Rabi-coupled bosons on the rhombic chain at filling 1

Each site of the infinite rhombic chain (each hub A is linked to the next through two B sites in parallel) holds any number of bosons a and b, with n = n_a + n_b. An A site (1/3 of all) has 4 neighbours, and a B site has 2 neighbours.
H = −Σ_⟨ij⟩ K_ij + Σ u_i, with K_ij = a_i†a_j + b_i†b_j + h.c. and u = n_a(n_a − 1) + n_b(n_b − 1) − ½(a†b + b†a).
Bound e, the lowest energy per site at mean density ⟨n⟩ = 1.

Bounds and percentage ranges are rounded outwards (lower ends down, upper ends up). Gaps and other percentages come from the printed numbers.

Anderson's bound writes H as a sum of overlapping cluster Hamiltonians h, each at least its lowest level. A chemical potential handles the density: replacing u by v = u + 2.51n shifts e by 2.51. Each h conserves N = Σ n, so small N can be diagonalized (levels at or near the minimum are rounded down, to certified floors). For the tail of large N, h is bounded by a sum of one-site floors, since ±K_ij ≤ n_i + n_j, and minimizing over the composition, with a†b + b†a ≤ n, gives u ≥ ½n² − (3/2)n.
A bond, from A to B, has h = −K₁₂ + ¼v₁ + ½v₂. For N = 0…7 the lowest levels are 0, −0.277, −0.433, −0.4347, −0.286, 0.02, 0.484, 1.107. For whole n the floor is 0.125n² − 0.7475n ≥ 0.7n − 4.185 on A and 0.25n² − 0.495n ≥ 0.7n − 1.39 on B, so h ≥ 0.7N − 5.575, which is at least 0.025 from N = 8 on. So e ≥ −2.51 + 4/3 × (−0.4347) ≥ −3.090.

Trial states bound e from above. The best Gutzwiller product of one-site states that was found has probabilities P(0), P(1), … ≈ 0.203, 0.385, 0.281, 0.105, 0.023, 0.003, <0.001, … with |⟨a⟩| = 0.82 and |⟨b⟩| = 0.82 on A, and 0.406, 0.410, 0.153, 0.028, 0.003, <0.001, … with |⟨a⟩| = 0.63 and |⟨b⟩| = 0.63 on B. From its unrounded amplitudes, on-site energy −0.144 and hopping −2.748 give e ≤ −2.892. Products of clusters of 2 and 1 sites, holding 1/4 of the bonds, give −2.897. Matrix-product states of bond dimension 2, 4 and 8 give −2.917, −2.927 and −2.931.

In the table, a cluster's bonds first have equal weights within a class, each with its share of its ends. Then each u, n and bond gets its own weight. The chemical potential is optimized for every entry. Sectors up to the listed N are certified one by one, on symmetric states, which hold the lowest level by Perron–Frobenius. Gaps from the reweighted bounds to −2.931 are relative to T = 2.75, the size of the hopping energy in the matrix-product state.
clusters | sites | N ≤ | states in the largest sector | e ≥ (equal) | e ≥ (reweighted) | gap | seconds
bonds | 2 | 18 | 1330 | −3.088 | −3.088 | 5.7% | 0.2
pairs of adjacent bonds | 3, 3 | 13 | 4368 | −3.026 | −3.010 | 2.9% | 0.9
4-rings | 4 | 16 | 64581 | −2.989 | −2.989 | 2.1% | 5

At the optimum the 4-site cluster has N = 4 and 5 with weights 0.62 and 0.38. Thus −2.989 ≤ e ≤ −2.931, and the Gutzwiller bound is too high by 1.4% to 3.6% of T.

With the hopping scaled by s, using reweighted pairs of adjacent bonds:
s | e ≥ | Gutzwiller e ≤
1/4 | −0.973 | −0.904
1/2 | −1.633 | −1.540
3/4 | −2.317 | −2.209
5/4 | −3.707 | −3.582
3/2 | −4.408 | −4.276
2 | −5.813 | −5.672
As e is concave in s, the true hopping energy at s = 1 is at least (−5.813 + 2.931)/1 = −2.882 and at most (−2.931 + 0.973)/0.75 < −2.610.